The low levels of Li₃H₃¹¹⁺ as a 3-pointed star

Nuclei 1–3 (charge 1) are at height z = 0, 0.72 from the z axis, at azimuths 0°, 120° and 240°; nuclei 4–6 (charge 3) are at height z = 0, 1.2 from the z axis, at azimuths 60°, 180° and 300°. They are held fixed. An electron in ℝ³, at distances r₁, …, r₆ from them, has H = −½Δ − 1/r₁ − 1/r₂ − 1/r₃ − 3/r₄ − 3/r₅ − 3/r₆ in atomic units. Which levels lie below −6.125, and in what order?

Bounds are rounded outwards (lower ones down, upper ones up). Gaps come from the printed bounds.

The point group D₃h makes the sites within {1–3} and {4–6} equivalent. Its 6 symmetry sectors are named here by a function that belongs to each, about the centroid, (s) being the invariant one and φ the azimuth; (x,y) and (xz) are 2-fold. The second level of (s) is called 2(s). One s orbital on each of the 6 sites spans 2×(s) and 2×(x,y), and the 18 p orbitals span 2×(s), 4×(x,y), 2×(z), 2×(xz) and 2×(sin 3φ).

The table gives the distances Rᵢⱼ and, from their unrounded values, the potential of the other charges Zⱼ and ⟨H⟩ (rounded up) in each nucleus's own 1s orbital.
site | to 1 | to 2 | to 3 | to 4 | to 5 | to 6 | Σ Zⱼ/Rᵢⱼ | 1s energy
1 | 0 | 1.25 | 1.25 | 1.05 | 1.92 | 1.05 | 8.90 | −7.55
4 | 1.05 | 1.05 | 1.92 | 0 | 2.08 | 2.08 | 5.32 | −9.80

By Birman–Schwinger, the levels below −(3.5)²/2 are as many as the eigenvalues above 3.5 of Σ ZᵢPᵢₙ/n, where Zᵢ is site i's charge and Pᵢₙ projects on its shell n of Sturmians (hydrogen orbitals with exponent 3.5) in the inner product of −½Δ + 6.125. Past shell N, replacing 1/n by 0 can only lower that count, and by 1/(N+1) only raise it. The larger count is finite once 12/(N+1) < 3.5, from N = 3 on. Interval arithmetic gives these numbers of levels in each sector, and of states in all:
N | (s) | (x,y) | (z) | others | states | time
2 | ≥1 | ≥0 | ≥0 | ≥0 | ≥1 | 10 ms
3 | 1–5 | 1–5 | 0–1 | 0–2 | 3–19 | 50 ms
4 | 1–2 | 1–2 | 0–1 | 0 | 3–7 | 50 ms
6 | 2 | 2 | 1 | 0 | 7 | 80 ms
So exactly 7 states, not counting spin, lie below −6.125.

Moving the exponent from 3.5 until a count changes encloses each level E.
level | N=4 (0.1 s) | N=8 (0.3 s) | N=13 (2.5 s) | functions | last gap/(−E)
1(s) | [−12.1, −9.0] | [−10.61, −10.26] | [−10.488, −10.394] | 504 | 0.9%
2(s) | [−8.91, −4.92] | [−7.88, −7.32] | [−7.71, −7.57] | 504 | 2%
1(x,y) | [−12.0, −7.3] | [−10.12, −9.52] | [−9.93, −9.77] | 910 | 2%
2(x,y) | [−7.56, −4.63] | [−6.93, −6.73] | [−6.867, −6.823] | 910 | 0.6%
1(z) | [−6.82, −5.73] | [−6.615, −6.590] | [−6.6099, −6.6071] | 406 | 0.04%
Of 8 pairs of levels in different sectors, these columns order 3, 8 and 8. N = 13 proves 1(s) < 1(x,y) < 2(s) < 2(x,y) < 1(z).

The first excitation, to 1(x,y), costs between 0.464 and 0.718.

With all lengths times 0.5, N = 13 gives 1(s) in [−17.468, −17.445], 1(x,y) in [−13.875, −13.823], 2(s) in [−8.624, −8.606], 2(x,y) in [−8.382, −8.357] and 1(z) in [−9.9374, −9.9358]. So on the way 2(s) crosses 1(z) and 2(x,y) crosses 1(z).